Cutting 2-vinylnaphthalene into fragments: lower bounds in the Hubbard model

The molecule is C₁₂H₁₀, with the SMILES C=Cc1ccc2ccccc2c1. Its 12 carbons, numbered in that order, have one π orbital each, and the 13 bonds are 1–2–…–12, 3–12 and 6–11. The Hamiltonian is H = −t Σ hᵢⱼ + U Σ nᵢ↑nᵢ↓, where hᵢⱼ = Σσ (c†ᵢσ cⱼσ + h.c.) hops along a bond. Here t = 1 and U = 4, so energies are in units of t.

We bound E₀, the lowest energy of this finite lattice model with 12 π electrons, using interacting pieces of at most six atoms.

Bounds are rounded outwards (lower ones down, upper ones up), unless marked “about”. Gaps and percentages come from the printed numbers.

From above, the best determinant found, which breaks spin symmetry with |n↑ − n↓| up to 0.87, gives −6.028 and a Lanczos vector of spin 0 over 853,776 determinants gives E₀ ≤ −7.498, with a hopping energy of −12.8. For a lower bound, put xᵢ = nᵢ − 1 and qᵢ = xᵢ²/2. Since Σxᵢ = 0, the on-site terms equal 4Σqᵢ. If H is cut into pieces, E₀ is at least the sum of their lowest eigenvalues, each taken over all electron numbers N and spins S (Anderson's bound).

Start with the hexagons with linking pieces. A linking piece is a bond that those rings miss, with its neighbours if that makes at most six. Each term is shared equally among those of the three pieces that contain it.

piece | how many | N, S | energy ≥
−(h₁₂ + h₂₃) − (1/2)(h₃₄ + h₃,₁₂) + 4(q₁ + q₂) + 2(q₃ + q₄ + q₁₂) | 1 | 5, 1/2 | −1.857
−(1/2)(h₃₄ + h₃,₁₂ + h₆,₁₁) − (h₄₅ + h₅₆ + h₁₁,₁₂) + 2(q₃ + q₄ + q₆ + q₁₁ + q₁₂) + 4q₅ | 1 | 6, 0 | −3.425
−(h₆₇ + h₇₈ + h₈₉ + h₉,₁₀ + h₁₀,₁₁) − (1/2)h₆,₁₁ + 2(q₆ + q₁₁) + 4(q₇ + q₈ + q₉ + q₁₀) | 1 | 6, 0 | −3.688

So E₀ ≥ −1.857 − 3.425 − 3.688 = −8.970. The pieces' ground states disagree: ⟨h₃₄⟩ is 0.89 in {1, 2, 3, 4, 12} but 1.17 in {3, 4, 5, 6, 11, 12} (the trial state has 0.90), and ⟨q₁₂⟩ is 0.050 in {1, 2, 3, 4, 12} but 0.157 in {3, 4, 5, 6, 11, 12} (the trial state has 0.109). Moving a little of a term to the piece where it contributes the higher energy raises the sum.

The next table tunes the shares, then adds a free-electron piece that spans the whole graph (its minimum is −Σ|one-electron levels|), and then lets overlapping pieces trade terms Sᵢ·Sⱼ, xᵢxⱼ and longer hops that cancel in the sum. A piece that lies inside a larger one is dropped.

pieces | how many | atoms in each | equal | tuned | free piece | trades | gap/hopping energy | seconds
bonds | 13 | 2 | −16.72 | −16.64 | −12.93 | −12.93 | 42% | 3.1
stars (an atom and its neighbours) | 11 | 3–4 | −10.18 | −8.89 | −8.89 | −8.85 | 11% | 4.0
connected triples | 17 | 3 | −11.10 | −9.95 | −9.84 | −9.82 | 18% | 6.6
hexagons with linking pieces | 3 | 5–6 | −8.97 | −8.71 | −8.70 | −8.59 | 8.5% | 5.9
connected sets of four | 25 | 4 | −10.91 | −8.70 | −8.70 | −8.38 | 6.9% | 25
bonds with all their neighbours | 12 | 4–6 | −10.02 | −8.48 | −8.48 | −8.18 | 5.3% | 26

For the bonds with all their neighbours, the three steps remove 61%, 0% and 12% of the equal shares' gap. The connected sets of four end above the hexagons with linking pieces, although the latter have up to six atoms. Without the free piece, the tuned bonds do worse than simply dropping U, which gives about −16.11.

Here is a whole certificate on the bonds with all their neighbours, with the shares from the column “tuned” rounded. Three pieces are left with no terms. A piece's slack is its mean in the trial state less its bound.

piece | copies | N, S | energy ≥ | slack
−h₁₂ − 0.7h₂₃ − 0.2h₃₄ − 0.3h₃,₁₂ + 4(q₁ + q₂) + 1.4q₃ + 0.3q₁₂ | 1 | 5, 1/2 | −1.451 | 0.062
−0.3h₂₃ − 0.8h₃₄ − 0.4h₃,₁₂ − 0.5h₄₅ + 2.6q₃ + 3.3q₄ + 0.4q₅ + 0.7q₁₂ | 1 | 5, 1/2 | −1.276 | 0.165
−0.3(h₃,₁₂ + h₆,₁₁) − 0.4h₁₀,₁₁ − 0.7h₁₁,₁₂ + 0.1q₆ + 0.3q₁₀ + 2.6(q₁₁ + q₁₂) | 1 | 5, 1/2 | −1.087 | 0.179
−0.5h₄₅ − 0.8h₅₆ − 0.4h₆₇ − 0.3h₆,₁₁ + 0.7q₄ + 3.4q₅ + 2.7q₆ + 0.4q₇ − 0.1q₁₁ | 1 | 4, 0 or 6, 0 | −1.268 | 0.191
−0.2(h₅₆ + h₆,₁₁) − 0.4h₆₇ − 0.3h₇₈ + 0.2q₅ + 1.4q₆ + 1.7q₇ + 0.3q₈ | 1 | 5, 1/2 | −0.741 | 0.108
−0.2h₆₇ − 0.6h₇₈ − 0.4h₈₉ − 0.2q₆ + 2q₇ + 2.5q₈ + 0.5q₉ | 1 | 4, 0 | −0.818 | 0.096
−0.2(h₆,₁₁ + h₉,₁₀) − 0.4h₁₀,₁₁ − 0.3h₁₁,₁₂ + 0.2q₉ + 1.5q₁₀ + 1.6q₁₁ + 0.4q₁₂ | 1 | 5, 1/2 | −0.698 | 0.104
−0.1h₇₈ − 0.3h₈₉ − 0.2h₉,₁₀ − 0.1q₇ + 0.8q₈ + 1.2q₉ + 0.4q₁₀ | 1 | 3, 1/2 or 5, 1/2 | −0.423 | 0.048
−0.3h₈₉ − 0.6h₉,₁₀ − 0.2h₁₀,₁₁ + 0.4q₈ + 2.1q₉ + 1.8q₁₀ − 0.1q₁₁ | 1 | 4, 0 | −0.781 | 0.090

So E₀ ≥ −1.451 − 1.276 − 1.087 − 1.268 − 0.741 − 0.818 − 0.698 − 0.423 − 0.781 = −8.543. The slacks add up to 1.043, which is this certificate's gap up to rounding, and 18% of that lies in the piece on {4, 5, 6, 7, 11}. The best entry in the table of all the cuts gives −8.18 ≤ E₀ ≤ −7.498.